Two qubits with antisymmetric exchange, and one mode with rotating-wave coupling

With Pauli matrices X, Y, Z and an untruncated oscillator a, in units of a's quantum,
H = 0.5(Z₁ + Z₂) − 0.25(X₁Z₂ − Z₁X₂) + a†a + [(0.8(X₁ + X₂) − 0.8i(Y₁ + Y₂))a† + h.c.].
Bound the ground energy E from below, by sums of squares and by constraints on the ground state's moments.

Bounds are rounded outwards (lower ones down, upper ones up). Gaps and percentages come from the printed numbers, unless stated otherwise.

H is real. A Ritz state with up to 6 quanta gives E ≤ −3.07222, which is S ≈ 1.95 below the uncoupled level at −1.118. Dropping the square A†A with A = 0.8(X₁ + X₂) − 0.8i(Y₁ + Y₂) + a leaves −2.56 − 0.78(Z₁ + Z₂) − 1.28(X₁X₂ + Y₁Y₂) − 0.25(X₁Z₂ − Z₁X₂), so E ≥ −5.1200, a gap of 1.1 S.

Any other squares A†A may be dropped too, if what remains acts on the qubits alone. Letting A combine a, a† and qubit operators of the same symmetry gives −3.7962, closing 65% of that gap. Further terms in A, the best pair first, with the runners-up in brackets:
Z₁a and Z₁a†: −3.1424, 97% closed (in their place, the pair with Z₂a would reach about −3.1424 and that with Z₁Z₂a −3.7762).
Z₂a and Z₂a†: −3.0807, 99.6% closed (in their place, the pair with Z₁Z₂a would reach about −3.0807 and that with X₁X₂a −3.1283).

Pruned and rounded, such a certificate is H = R + Σ Qᵢⱼvᵢ†vⱼ, with Q positive semidefinite and given by its lower triangle:
v = (X₁, iY₁, X₂, iY₂, X₁Z₂, Z₁X₂, iZ₁Y₂, a, a†, Z₁a, Z₁a†),
Q = [0.06; −0.053, 0.664; 0.033, −0.095, 0.109; −0.017, 0.596, −0.137, 0.606; −0.005, −0.516, 0.056, −0.492, 0.442; −0.027, 0.566, 0.008, 0.455, −0.452, 0.568; 0.021, −0.073, −0.045, −0.007, 0.041, −0.118, 0.061; 0.053, −0.401, 0.134, −0.402, 0.298, −0.271, −0.001, 0.307; 0.006, 0.346, −0.033, 0.329, −0.298, 0.307, −0.029, −0.196, 0.202; −0.052, 0.399, −0.001, 0.295, −0.29, 0.397, −0.099, −0.196, 0.196, 0.299; 0.001, 0.342, −0.035, 0.323, −0.29, 0.302, −0.03, −0.196, 0.196, 0.196, 0.192].
Expanding reproduces H's terms with oscillators, for example:
X₁a: 0.053 + 0.006 + 0.399 + 0.342 = 0.8
iY₁a: 0.052 + 0.001 + 0.401 + 0.346 = 0.8
X₂a: 0.134 − 0.033 + 0.397 + 0.302 = 0.8
iY₂a: 0.402 + 0.329 + 0.099 − 0.03 = 0.8
a†a: 0.307 + 0.202 + 0.299 + 0.192 = 1
X₁Z₂a: 0.298 − 0.298 = 0
iY₁Z₂a: 0.29 − 0.29 = 0
Z₁X₂a: −0.001 − 0.035 − 0.271 + 0.307 = 0
iZ₁Y₂a: −0.295 + 0.323 + 0.001 − 0.029 = 0
a²: −0.196 + 0.196 = 0
What remains is R = −2.904 − 0.214X₁X₂ − 0.25(X₁Z₂ − Z₁X₂) − 0.33Y₁Y₂ − 0.212Z₁Z₂, whose lowest eigenvalue gives E ≥ −3.236. This short version closes 92% of the first gap.

Allowing every A that is linear in the oscillator is the same as minimizing ⟨H⟩ over moments of degree 2 with all ⟨A†A⟩ ≥ 0, and gives −3.07264. An eigenstate also has ⟨[H, O]⟩ = 0, which that optimum violates. Of the most violated cases, these four gain most, with shares from unrounded bounds:
[H, iZ₁Y₂a] = −0.8Z₁ + 0.8iX₁Y₂ + 0.8(Y₁Y₂ − Z₁Z₂) − 0.5Z₂a + Z₁X₂a − iZ₁Y₂a − 1.6i(X₁Y₂a² − X₁Y₂a†a) + 1.6(Y₁Y₂a² + Y₁Y₂a†a − Z₁Z₂a² − Z₁Z₂a†a) has the mean 0.0059. Imposed alone, it closes under 1% of what is left.
[H, iY₁Z₂a] = −0.8Z₂ + 0.8iY₁X₂ + 0.8(Y₁Y₂ − Z₁Z₂) + 0.5Z₁a + X₁Z₂a − iY₁Z₂a − 1.6i(Y₁X₂a² − Y₁X₂a†a) + 1.6(Y₁Y₂a² + Y₁Y₂a†a − Z₁Z₂a² − Z₁Z₂a†a) has the mean 0.0059. Imposed alone, it closes under 1% of what is left.
[H, X₁Z₂a] = −0.8Z₂ + 0.8(X₁X₂ − Z₁Z₂) − 0.8iX₁Y₂ − X₁Z₂a + iY₁Z₂a − 1.6(X₁X₂a² − X₁X₂a†a − Z₁Z₂a² + Z₁Z₂a†a) − 1.6i(X₁Y₂a² + X₁Y₂a†a) has the mean −0.0054. Imposed alone, it closes under 1% of what is left.
[H, Z₁X₂a] = −0.8Z₁ + 0.8(X₁X₂ − Z₁Z₂) − 0.8iY₁X₂ − Z₁X₂a + iZ₁Y₂a − 1.6(X₁X₂a² − X₁X₂a†a − Z₁Z₂a² + Z₁Z₂a†a) − 1.6i(Y₁X₂a² + Y₁X₂a†a) has the mean −0.0054. Imposed alone, it closes under 1% of what is left.
A ground state has ⟨O†[H, O]⟩ ≥ 0 as well, since O cannot lower its energy. One case limits the fourth moment:
O = a²: ⟨1.6(X₁a†²a + X₂a†²a) − 1.6i(Y₁a†²a + Y₂a†²a) + 2a†²a²⟩ ≤ 0.

In the table O runs over the products whose commutator fits the degree, and ⟨Oᵢ†[H, Oⱼ]⟩ is a positive matrix.
constraints | moments | lower bound | gap/S | time
degree 2: squares | 51 | −3.07264 | 2.2e-4 | 20 ms
and [H, O] | 51 | −3.07264 | 2.2e-4 | 20 ms
and O†[H, O] | 51 | −3.07264 | 2.2e-4 | 60 ms
degree 4: squares alone | 125 | −3.07264 | 2.2e-4 | 70 ms
and O†[H, O] for O = a² | 125 | −3.07264 | 2.2e-4 | 50 ms
and [H, O] | 125 | −3.07246 | 1.2e-4 | 60 ms
and O†[H, O] | 125 | −3.07246 | 1.2e-4 | 0.3 s
Squares of degree 4 alone gain nothing, as their quartic terms cannot cancel. The solver's residuals are bounded with the ground state's ‖aᵏψ‖ ≤ 3.2ᵏ, which follows from taking those powers for O. Maximizing ⟨H⟩ under the last row's constraints gives E ≤ −3.034 with no trial state.

With ⟨H⟩ held below the Ritz bound, the sixth row encloses these moments of the equal mixture of ground states:
moment | first row's optimum (uncertified) | proved
⟨Z₁⟩ | −0.097 | [−0.100, −0.095]
⟨Z₂⟩ | −0.097 | [−0.100, −0.095]
⟨X₁Z₂⟩ | 0.052 | [0.049, 0.053]
⟨Z₁X₂⟩ | −0.052 | [−0.053, −0.049]
⟨X₁a⟩ | −0.845 | [−0.85, −0.81]
⟨iY₁a⟩ | −0.747 | [−0.79, −0.75]
⟨X₂a⟩ | −0.845 | [−0.85, −0.81]
⟨iY₂a⟩ | −0.747 | [−0.79, −0.75]
⟨a²⟩ | 0.158 | [0.05, 0.14]